First hole band in a continuum model of alternately twisted trilayer MoS₂ at 3°

Take a moiré period of 6.0 nm and a mass of 0.55 mₑ, rounded so that a wave p = (h, j), in reciprocal vectors 60° apart, costs 101|p|² = 101(h² + hj + j²) meV. Summing over g = (1, 0), (−1, 1), (0, −1), and with illustrative couplings, one valley's holes see −42 Σ cos(g·r + 90°) in layer 1, −84 Σ cos(g·r − 90°) in layer 2 and −42 Σ cos(g·r + 90°) in layer 3. Tunnelling out of layer 2 multiplies by −6 Σ exp(iq·r), over q = (−1/3, −1/3), (2/3, −1/3), (−1/3, 2/3). Bloch vector k has p = k + G + K in layers 1 and 3 and k + G − K in layer 2, with K = (1/3, 1/3). G is any reciprocal vector. With bands E₁(k) ≤ E₂(k) ≤ …, bound the first one's width W and the gap Δ = min E₂ − max E₁, and test whether the band is topological.

Bounds not marked as approximate are rounded outwards (lower ones down, upper ones up), scaled squared distances up and margins down. Percentages and bounds on W and Δ come from the printed numbers.

The potential is at least −218.3 and the tunnelling at most 25.5 in norm, so H ≥ 101|p|² − 243.8. Using that on the waves beyond a cutoff, in the Schur complement, gives a lower matrix to set against Ritz's. At Γ and ±K, combine each wave with its turns by 120°, which takes (1, 0) to (−1, 1), and by 240°, weighted by 1, ωᵐ and ω²ᵐ, with ω = exp(2πi/3). H conserves this rotation index m, and the waves with |p|² ≤ 1/3 give these small matrices:

k | m | layer: diagonal entry | size of coupling | lowest level ≤ | with more waves
Γ | 0 | 1: 101/3 − 42 cos 90° = 101/3; 2: 101/3 − 84 cos 90° = 101/3; 3: 101/3 − 42 cos 90° = 101/3 | 12, 12 | 16.70 | [4.36, 4.37]
Γ | 1 | 1: 101/3 − 42 cos 210° ≈ 70.04; 2: 101/3 − 84 cos 210° ≈ 106.41; 3: 101/3 − 42 cos 210° ≈ 70.04 | 6, 6 | 68.16 | [23.64, 23.65]
Γ | 2 | 1: 101/3 − 42 cos 330° ≈ −2.71; 2: 101/3 − 84 cos 330° ≈ −39.08; 3: 101/3 − 42 cos 330° ≈ −2.71 | 6, 6 | −40.96 | [−84.13, −84.12]
K | 0 | 1: 101/3 − 42 cos 90° = 101/3; 2: 0; 3: 101/3 − 42 cos 90° = 101/3 | 6√3, 6√3 | −5.51 | [−86.16, −86.15]
K | 1 | 1: 101/3 − 42 cos 330° ≈ −2.706; 3: 101/3 − 42 cos 330° ≈ −2.706 | 0 | −2.70 | [−17.13, −17.12]
K | 2 | 1: 101/3 − 42 cos 210° ≈ 70.04; 3: 101/3 − 42 cos 210° ≈ 70.04 | 0 | 70.04 | [31.49, 31.50]
−K | 0 | 1: 0; 2: 101/3 − 84 cos 90° = 101/3; 3: 0 | 6√3, 6√3 | −5.51 | [−27.74, −27.73]
−K | 1 | 2: 101/3 − 84 cos 330° ≈ −39.079 | – | −39.07 | [−84.08, −84.07]
−K | 2 | 2: 101/3 − 84 cos 210° ≈ 106.413 | – | 106.42 | [26.65, 26.66]

In the whole zone |k| ≤ 1/√3, and one lower matrix serves for all levels below −15 if the omitted waves lie higher:

waves | omitted waves at least | upper − lower for E₁ and E₂ at the corners
36 | 101(√(13/3) − 1/√3)² − 243.8 ≈ −15.2 | no bound
63 | 101(√(19/3) − 1/√3)² − 243.8 ≈ 136 | up to about 3.2
108 | 101(√(31/3) − 1/√3)² − 243.8 ≈ 459 | up to about 0.057
162 | 101(√(49/3) − 1/√3)² − 243.8 ≈ 968 | up to about 0.00039

The rotations and a mirror with complex conjugation leave 1/6 of the zone, a triangle with corners Γ = (0, 0), K′ = (2/3, −1/3) and K = (1/3, 1/3) (K′ is equivalent to −K). Cut it into cells, and let μ ≤ E₁ be the lower matrix's least eigenvalue. For any point c, μ − 101|k − c|² is concave in k, so its least value at the corners bounds the whole cell. With rounded entries, four triangles give E₁ ≥ −91.74:

corners | μ there | c | 101 × squared distance to c | least difference
Γ, (1/3, −1/6), (1/6, 1/6) | −84.13, −84.35, −85.06 | (0.17, 0.01) | 3.11, 2.94, 2.43 | −87.49
(1/6, 1/6), (1/3, −1/6), K | −85.06, −84.35, −86.16 | (0.33, 0.1) | 2.05, 7.10, 5.58 | −91.74
(1/3, −1/6), (1/2, 0), K | −84.35, −85.04, −86.16 | (0.33, 0.1) | 7.10, 2.22, 5.58 | −91.74
(1/3, −1/6), K′, (1/2, 0) | −84.35, −84.08, −85.04 | (0.49, −0.15) | 2.78, 3.28, 2.44 | −87.48

From above, freeze each cell's lowest state at its centre. Its energy is convex in k, so the corners prove E₁ ≤ −77.34:

corners | frozen state's energy there
Γ, (1/3, −1/6), (1/6, 1/6) | −81.13, −81.54, −81.98
(1/6, 1/6), (1/3, −1/6), K | −84.20, −77.35, −80.15
(1/3, −1/6), (1/2, 0), K | −77.34, −84.19, −80.16
(1/3, −1/6), K′, (1/2, 0) | −81.52, −81.07, −81.96

E₂ is bounded from below like E₁, after adding to the lower matrix a large multiple of the projector on the centre's lowest state, which has rank one. Conversely, E₁ ≤ −86.15643 at K, E₁ ≥ −84.07814 at −K and E₂ ≤ −27.73288 at −K, so Δ ≤ 56.34526 and W ≥ 2.07829. The slack is the distance to that, as a share of it. Now bisect the worst cell repeatedly, each half keeping its parent's bound if that is better. Here the corner values and distances aren't rounded.

triangles, at most | min E₁ ≥ | max E₁ ≤ | min E₂ ≥ | W ≤ | slack | time
4 | −91.60 | −77.34 | −28.14 | 14.26 | 586% | 0.7 s
16 | −86.72 | −82.38 | −27.74 | 4.34 | 109% | 2.7 s
64 | −86.16 | −83.92 | −27.74 | 2.24 | 7.8% | 7.1 s
256 | −86.15654 | −84.07788 | −27.73296 | 2.07866 | 0.018% | 12 s

So 2.07829 ≤ W ≤ 2.07866 and 56.34492 ≤ Δ ≤ 56.34526 meV. The band is isolated, with Δ/W ≥ 27, and has m = 2, 0 and 1 at Γ, K and −K. Up to sign, their sum is the Chern number modulo 3, so that is a multiple of 3, perhaps zero.

As the phase varies from its 90°, these are the lowest state's m and the least margin by which it lies below the next:

phase | Γ | K | −K
10° | 0, by 84 | 0, by 85 | 0, by 78
40° | 0, by 64 | 0, by 67 | 0, by 53
70° | 2, by 28 | 0, by 55 | 1, by 20
100° | 2, by 74 | 0, by 75 | 1, by 65
130° | 2, by 78 | 0, by 79 | 1, by 71
160° | 2, by 58 | 0, by 60 | 1, by 45

So bands 1 and 2 touch at Γ and −K between 40 and 70°.